From DQG towards DQG+T1+T2, one inequality at a time: FSiN, (6e, 5o)

The model geometry is linear, with these bond lengths in Å: Si–N 1.56; Si–F 1.60. H is the Coulomb Hamiltonian of 6 electrons in the 5 natural orbitals of a ¹A₁ CASSCF/cc-pVTZ solution, with 12 inner orbitals (8 a₁, 2 b₁, 2 b₂) kept full. This finite model is defined by its integrals in double precision, and its lower bounds say nothing about the continuum.

Orbitals (C2v labels; main atomic weights):
1 (a₁): σ on N; N 2s 51%, N 2p 38%
2 (b₁), 3 (b₂): π(Si–N); N 2p 65%, Si 3p 33%
4 (b₁), 5 (b₂): π*(Si–N); Si 3p 57%, N 2p 35%

The determinant Φ with occupations |22200⟩ lies at −442.7711 hartree. E is H's lowest singlet eigenvalue, in millihartree (mEh) from there, and −E will be called the correlation energy. Starting from the DQG lower bound, how much does each short violated inequality of type T1 or T2 buy?

Energy bounds are rounded outwards (lower ones down, upper ones up). The gaps and percentages that follow come from the printed numbers.

⟨H⟩ is linear in the one- and two-electron density matrices (the moments), so its minimum under conditions that every state obeys is a lower bound, here certified in interval arithmetic. The minimizing moments are called the optimum. With annihilators a, occupations n = a†a and their total N, ⟨B†B⟩ ≥ 0 for any linear combination B of monomials aa (D), a†a† (Q) or a†a (G). For aaa (T1) or a†aa (T2), the three-electron terms cancel in ⟨B†B + BB†⟩ ≥ 0. The moments are spin-invariant, and obey the sum rules ⟨X(N − 6)⟩ = ⟨XS_z⟩ = 0 for X = 1 or a†a.

Full CI (18 ¹A₁ functions) gives a state Ψ with the leading weights |22200⟩ 0.928, |21111⟩ 0.026, |20220⟩ 0.020, |22002⟩ 0.020, |20022⟩ 0.0022, |02220⟩ 0.0022 and occupations 1.991, 1.930, 1.930, 0.075, 0.075. Ψ proves E ≤ −82.066 and is numerically exact, so a lower bound's gap to that is its own slack. DQG gives E ≥ −85.12, a gap of 3.7% of the correlation energy, and DQG+T1+T2 gives E ≥ −82.929 (1.1%, in 0.3 s). Each step below finds a few monomials that expose a violation in the last optimum, imposes the condition on all their combinations (a small block of its matrix), and minimizes again. Progress is given as a share of the way from DQG to DQG+T1+T2. Moments are uncertified, and those of the DQG optimum include the occupations 1.990, 1.923, 1.923, 0.082, 0.082.

Step 1. The optimum violates T2 on orbitals 2, 3 [π(Si–N)] and 5 [π*(Si–N)]. Take B₁ = a†₂↓a₅↓a₃↑ and B₂ = a†₂↑a₅↑a₃↑ (braces are anticommutators).
rounded mean of | Ψ | DQG
{B₁†, B₁} = (1−n₂↓)n₃↑n₅↓ + n₂↓(1−n₃↑)(1−n₅↓) = n₂↓ − n₂↓n₃↑ − n₂↓n₅↓ + n₃↑n₅↓ | 0.0078 | 0.0052
{B₂†, B₂} = (1−n₂↑)n₃↑n₅↑ + n₂↑(1−n₃↑)(1−n₅↑) | 0.0027 | 0.0014
{B₁†, B₂} = −[n₃↑ + (1−n₃↑)]a†₂↑a†₅↓a₅↑a₂↓ = −a†₂↑a†₅↓a₅↑a₂↓ | −0.0038 | −0.0052
In the last column the cross term's size exceeds the Cauchy–Schwarz limit √(0.0052×0.0014) = 0.0027. For B = B₁ + B₂, ⟨B†B + BB†⟩ = 0.0052 + 0.0014 − 2×0.0052 = −0.0038, against 0.0029 in Ψ. Then E ≥ −85.06, up by 0.06, and 2.7% of the way.

Step 2. The optimum violates T2 on orbitals 2, 3 [π(Si–N)] and 4, 5 [π*(Si–N)]. Take B₁ = a†₅↓a₄↓a₄↑ and B₂ = a†₃↓a₄↓a₂↑.
rounded mean of | Ψ | after step 1
{B₁†, B₁} = n₄↑n₄↓(1−n₅↓) + (1−n₄↑)(1−n₄↓)n₅↓ = n₅↓ + n₄↑n₄↓ − n₄↑n₅↓ − n₄↓n₅↓ | 0.0440 | 0.0434
{B₂†, B₂} = n₂↑(1−n₃↓)n₄↓ + (1−n₂↑)n₃↓(1−n₄↓) | 0.0078 | 0.0065
{B₁†, B₂} = [n₄↓ + (1−n₄↓)]a†₃↓a†₄↑a₅↓a₂↑ = a†₃↓a†₄↑a₅↓a₂↑ | 0.0167 | 0.0192
In the last column the cross term's size exceeds the Cauchy–Schwarz limit √(0.0434×0.0065) = 0.0168. For B = B₁ − 2B₂, ⟨B†B + BB†⟩ = 0.0434 + 4×0.0065 − 4×0.0192 = −0.0074, against 0.0084 in Ψ. Then E ≥ −85.02, up by 0.04, and 4.6% of the way.

Step 3. The optimum violates T2 on orbitals 3 [π(Si–N)] and 4, 5 [π*(Si–N)]. Take B₁ = a†₄↓a₅↑a₄↑ and B₂ = a†₃↓a₅↑a₃↑.
rounded mean of | Ψ | after step 2
{B₁†, B₁} = n₄↑(1−n₄↓)n₅↑ + (1−n₄↑)n₄↓(1−n₅↑) = n₄↓ − n₄↑n₄↓ + n₄↑n₅↑ − n₄↓n₅↑ | 0.0072 | 0.0070
{B₂†, B₂} = n₃↑(1−n₃↓)n₅↑ + (1−n₃↑)n₃↓(1−n₅↑) | 0.0020 | 0.0022
{B₁†, B₂} = [n₅↑ + (1−n₅↑)]a†₃↓a†₄↑a₄↓a₃↑ = a†₃↓a†₄↑a₄↓a₃↑ | 0.0038 | 0.0053
For B = B₁ − 2B₂, the last column gives ⟨B†B + BB†⟩ = 0.0070 + 4×0.0022 − 4×0.0053 = −0.0054, against 0.0000 in Ψ. Then E ≥ −84.98, up by 0.04, and 6.4% of the way.

Step 4. The optimum violates T2 on orbitals 2, 3 [π(Si–N)] and 4, 5 [π*(Si–N)]. Take B₁ = a†₃↓a₅↑a₂↑ and B₂ = a†₅↓a₅↑a₄↑.
rounded mean of | Ψ | after step 3
{B₁†, B₁} = n₂↑(1−n₃↓)n₅↑ + (1−n₂↑)n₃↓(1−n₅↑) = n₃↓ − n₂↑n₃↓ + n₂↑n₅↑ − n₃↓n₅↑ | 0.0392 | 0.0434
{B₂†, B₂} = n₄↑n₅↑(1−n₅↓) + (1−n₄↑)(1−n₅↑)n₅↓ | 0.0072 | 0.0070
{B₁†, B₂} = [n₅↑ + (1−n₅↑)]a†₂↑a†₅↓a₄↑a₃↓ = a†₂↑a†₅↓a₄↑a₃↓ | 0.0167 | 0.0192
In the last column the cross term's size exceeds the Cauchy–Schwarz limit √(0.0434×0.0070) = 0.0174. For B = B₁ − 2B₂, ⟨B†B + BB†⟩ = 0.0434 + 4×0.0070 − 4×0.0192 = −0.0054, against 0.0012 in Ψ. Then E ≥ −84.82, up by 0.16, and 14% of the way.

Step 5. The optimum violates T2 on orbitals 1 [σ on N] and 5 [π*(Si–N)]. For B = a†₁↓a₅↑a₁↑, {B†, B} = n₁↑(1−n₁↓)n₅↑ + (1−n₁↑)n₁↓(1−n₅↑) = n₁↓ − n₁↑n₁↓ + n₁↑n₅↑ − n₁↓n₅↑ has the rounded mean 0.0000 in Ψ, but −0.0009 in that optimum. Then E ≥ −84.65, up by 0.17, and 21% of the way.

Step 6. The optimum violates T2 on orbitals 2, 3 [π(Si–N)] and 4, 5 [π*(Si–N)]. Take B₁ = a†₅↓a₅↑a₄↑ and B₂ = a†₂↓a₅↑a₃↑.
rounded mean of | Ψ | after step 5
{B₁†, B₁} = n₄↑n₅↑(1−n₅↓) + (1−n₄↑)(1−n₅↑)n₅↓ = n₅↓ + n₄↑n₅↑ − n₄↑n₅↓ − n₅↑n₅↓ | 0.0072 | 0.0087
{B₂†, B₂} = (1−n₂↓)n₃↑n₅↑ + n₂↓(1−n₃↑)(1−n₅↑) | 0.0006 | −0.0001
{B₁†, B₂} = [n₅↑ + (1−n₅↑)]a†₂↓a†₄↑a₅↓a₃↑ = a†₂↓a†₄↑a₅↓a₃↑ | −0.0019 | −0.0034
The last column's −0.0001 for B₂ is already impossible, and the cross term makes it worse. For B = B₁ + 2B₂, ⟨B†B + BB†⟩ = 0.0087 − 4×0.0001 − 4×0.0034 = −0.0053, against 0.0020 in Ψ. Then E ≥ −84.61, up by 0.04, and 23% of the way.

Step 7. The optimum violates T2 on orbitals 1 [σ on N] and 2 [π(Si–N)]. For B = a†₁↓a₂↓a₁↑, {B†, B} = n₁↑(1−n₁↓)n₂↓ + (1−n₁↑)n₁↓(1−n₂↓) = n₁↓ − n₁↑n₁↓ + n₁↑n₂↓ − n₁↓n₂↓ has the rounded mean 0.0000 in Ψ, but −0.0008 in that optimum. Then E ≥ −84.58, up by 0.03, and 25% of the way.

Step 8. The optimum violates T2 on orbitals 2, 3 [π(Si–N)] and 4, 5 [π*(Si–N)]. Take B₁ = a†₅↓a₄↑a₃↑ and B₂ = a†₄↓a₄↑a₂↑.
rounded mean of | Ψ | after step 7
{B₁†, B₁} = n₃↑n₄↑(1−n₅↓) + (1−n₃↑)(1−n₄↑)n₅↓ = n₅↓ + n₃↑n₄↑ − n₃↑n₅↓ − n₄↑n₅↓ | 0.0413 | 0.0446
{B₂†, B₂} = n₂↑n₄↑(1−n₄↓) + (1−n₂↑)(1−n₄↑)n₄↓ | 0.0020 | 0.0007
{B₁†, B₂} = −[n₄↑ + (1−n₄↑)]a†₃↑a†₄↓a₅↓a₂↑ = −a†₃↑a†₄↓a₅↓a₂↑ | −0.0090 | −0.0092
In the last column the cross term's size exceeds the Cauchy–Schwarz limit √(0.0446×0.0007) = 0.0056. For B = B₁ + 4B₂, ⟨B†B + BB†⟩ = 0.0446 + 16×0.0007 − 8×0.0092 = −0.0178, against 0.0013 in Ψ. Then E ≥ −84.57, up by 0.01, and 25% of the way.

Some later steps, taken in the same way:
step | type | the block's lowest eigenvalue | E ≥ | of the way | gap over −E
10 | T2 | −0.00049 | −84.54 | 26% | 3.0%
15 | T2 | −0.00033 | −84.42 | 32% | 2.9%
20 | T2 | −0.00026 | −84.34 | 36% | 2.8%
30 | T2 | −0.000032 | −84.25 | 40% | 2.7%
40 | T2 | −0.000030 | −84.22 | 41% | 2.6%

At step 10, withdrawing the block of step 1, 2, 3, 4, 5, 6, 7 or 8 would cost under 0.01, under 0.01, 0.10, 0.34, 0.16, 0.04, 0.06 or 0.01 mEh. After step 40, the whole matrices still have an eigenvalue of −0.00011 in T1 and −0.0025 in T2.